Three bosons in a tilted box with a barrier, in one dimension

Three bosons (ħ = m = 1) move in the continuum between hard walls at x = ±4, in the potential v(x) = 0.05x + χ[−0.25, 0.25], where χ is 1 on its interval and 0 elsewhere. They have the Rydberg-dressed repulsion w(r) = 1/[1 + r⁶]. E is the lowest level, and E′ the second level.

Bounds, including those on one-particle levels, are rounded outwards (lower ones down, upper ones up). Tabulated gaps come from the printed numbers.

The lowest one-particle levels are:
orbital | free wavenumber | energy to first order in v | certified at least
1 | (1/8)π | 0.077 + 0.125 | 0.128
2 | (1/4)π | 0.308 + 0.002 | 0.341
3 | (3/8)π | 0.694 + 0.121 | 0.805
Dropping w gives E ≥ 3 × 0.128 = 0.384.

A preliminary trial state gives E ≤ 1.09. Bazley's inequality w ≥ P[P(w + c)⁻¹P]⁻¹P − c holds for any projection P and shift c > 0. If P keeps the orbital products with energy under the cutoff 1.09 + 3c, all others stay at or above 1.09, and a finite matrix gives the bound. Projected singly, the pairs in the orbitals (1,1,1), even or odd under exchange, would trade means for harmonic means:
pair | number | ⟨w⟩ | 1/⟨1/(w + 0.2)⟩ − 0.2
(1,1) even | 3 | 0.470 | 0.193
First order is about 0.384 + 3 × 0.470 ≈ 1.794. The cutoff 1.69 keeps eight states and gives 0.873. The best trial state's main configurations in the first eight orbitals have these uncertified weights.
orbitals | energy | in that matrix's lowest state | in the best trial state
(1,1,2) | 2 × 0.128 + 0.341 = 0.597 | 0.4868 | 0.5106
(1,1,1) | 3 × 0.128 = 0.384 | 0.4733 | 0.3559
(1,1,3) | 2 × 0.128 + 0.805 = 1.061 | 0.0154 | 0.0442
(1,2,2) | 0.128 + 2 × 0.341 = 0.810 | 0.0105 | 0.0188
(2,2,2) | 3 × 0.341 = 1.023 | 0.0080 | 0.0159
(1,3,3) | 0.128 + 2 × 0.805 = 1.738 | left out | 0.0108
(2,2,3) | 2 × 0.341 + 0.805 = 1.487 | 0.0049 | 0.0100
all others | – | 0.0011 | 0.0338

Rayleigh–Ritz gives upper bounds, and gaps are relative to w's effect, 0.699.
c | cutoff | states | lower | upper | gap | time
0.2 | 1.69 | 8 | 0.87 | 1.17 | 43% | 30 ms
0.7 | 3.19 | 23 | 1.058 | 1.092 | 4.9% | 30 ms
1.5 | 5.59 | 56 | 1.0794 | 1.0845 | 0.73% | 40 ms
3 | 10.09 | 135 | 1.0820 | 1.0839 | 0.27% | 50 ms
7 | 22.09 | 436 | 1.08327 | 1.08357 | 0.043% | 0.12 s
15 | 46.09 | 1316 | 1.083459 | 1.083492 | 0.0047% | 0.96 s
So 1.083459 ≤ E ≤ 1.083492. Even without w, the enclosures of the orbital energies would leave a gap of 2.0×10⁻⁵. The trial state has ⟨Σw⟩ ≈ 0.446 and largest natural occupations 2.452, 0.448, 0.080, 0.016.

The same method encloses the other states.
state | bound without w | main orbitals and weight | lower | upper | minus E
second level | 0.597 | (1,2,2), 59% | 1.434861 | 1.434888 | [0.351369, 0.351429]
third level | 0.810 | (1,1,1), 29% | 1.771187 | 1.771231 | [0.687695, 0.687772]

Other repulsions give:
w | E | E′ − E
0.1/[1 + r⁶] | [0.51114, 0.51118] | [0.19839, 0.19847]
0.25/[1 + r⁶] | [0.65303, 0.65309] | [0.23490, 0.23502]
0.5/[1 + r⁶] | [0.82490, 0.82503] | [0.30052, 0.30078]
1.5/[1 + r⁶] | [1.27819, 1.27867] | [0.39482, 0.39586]